The saturation field of the spin-1 Heisenberg two-leg ladder with four-spin exchange

Each cell n ∈ ℤ has spins aₙ and bₙ of length 1 (ħ = 1), and

H = H₀ − h Sᶻ_total, with H₀ = Σₙ [aₙ·aₙ₊₁ + bₙ·bₙ₊₁ + aₙ·bₙ − 0.5 (aₙ·aₙ₊₁)(bₙ·bₙ₊₁)].

Bracket h_sat, the least h at which the polarized state is a ground state.

Bounds and percentage ranges are rounded outwards (lower ends down, upper ends up). Excesses come from the printed numbers.

The polarized state has ⟨H₀⟩ = 3 × 1 − 0.5 × 1 = 2.5 per cell. A magnon (one spin lowered by a step) of momentum k costs an eigenvalue of h + T, where the Hermitian matrix T has

T_aa = −2 + cos k, T_bb = −2 + cos k, T_ab = 1.

With u = cos k, det(h + T) = (h + u − 3)(h + u − 1). This is h(h − 2) at k = 0 and (h − 4)(h − 2) at k = π. Over all k, the largest root in h occurs at k = π. Below it a magnon lowers the energy, so h_sat ≥ h₁ = 4, where det(h + T) = (u + 1)(u + 3).

N magnons that change H₀ by E prove h_sat ≥ −E/N. A site named twice is lowered twice. On Bloch sums of the magnon pairs a₁b₁, a₁a₂, a₁b₂ and b₁a₂ with momentum 0, H₀ changes by [[−5, 0, 2, 2], [0, −3.5, 1, 1], [2, 1, −4.5, −0.5], [2, 1, −0.5, −4.5]], with lowest level at most −8.0564, so h_sat ≥ 4.0282, above h₁. Each row below limits the span from the first magnon to the last, in sites ordered a₁, b₁, a₂, …, which cramps the larger N.

N | greatest span | states | momentum | mean span | h_sat ≥ | above h₁?
2 | 48 | 98 | 0 | 1.8 | 4.4075 | yes
3 | 24 | 648 | π | 4.0 | 4.4220 | yes
4 | 12 | 860 | 0 | 6.1 | 4.4316 | yes
5 | 8 | 756 | π | 5.8 | 4.2688 | yes
6 | 6 | 432 | 0 | 5.2 | 3.7552 | no

The four magnons favour a₁b₁a₃b₃ (2.3%), b₁a₂b₃a₄ (2.1%) and a₁b₂a₃b₄ (2.1%), with the rest spread over other configurations. A matrix-product state of bond dimension 16 has ⟨H₀⟩ ≤ −1.16727 and ⟨Sᶻ⟩ ≥ 1.18698 per cell, which gives h_sat ≥ (2.5 + 1.16727)/(2 − 1.18698) ≥ 4.5106.

From above, H is the sum of the translates of

K = a₁·a₂ + b₁·b₂ + (1/2) (a₁·b₁ + a₂·b₂) − (1/2) (a₁·a₂)(b₁·b₂) − h[(1/2) (aᶻ₁ + aᶻ₂ + bᶻ₁ + bᶻ₂)],

whose polarized state lies below all its states with 1, 2, 3 and 4 magnons beyond h ≈ 4.000, 5.05505, 4.861 and 4.450 respectively (no larger number needs more than the highest of these), so h_sat ≤ 5.056. Longer runs of sites, and added terms that cancel between translates, give these upper bounds:

best cluster tried of each length | equal shares | best terms added | excess over 4.5106 | time
a₁…b₂ | 5.056 | 5.056 | 12% | 0.1 s
a₁…a₃ | 5.394 | 4.790 | 6.2% | 0.2 s
a₁…b₃ | 5.100 | 4.636 | 2.8% | 1 s

So 4.5106 ≤ h_sat ≤ 4.636, which exceeds h₁ by 12.7 to 15.9%. The lower bound comes from the matrix-product state, and the upper from the row a₁…b₃, by separate certificates that are not printed.

With coupling g on (aₙ·aₙ₊₁)(bₙ·bₙ₊₁), and 2, 3 and 4 magnons kept within spans of only 32, 16 and 10 sites, which can understate or hide their binding:

g | h₁ | reached at | from 2 to 4 magnons | best upper bound on a₁…b₃
−0.25 | 5 | k = π | no clear gain | 5.0255
−0.75 | 3 | k = π | 4.2268 (N = 4) | 4.5371
−1 | 2 | every k | 4.1749 (N = 4) | 4.5886
−1.5 | 2 | k = 0 | 4.2827 (N = 4) | 4.7395
−2 | 2 | k = 0 | 4.5047 (N = 4) | 4.9407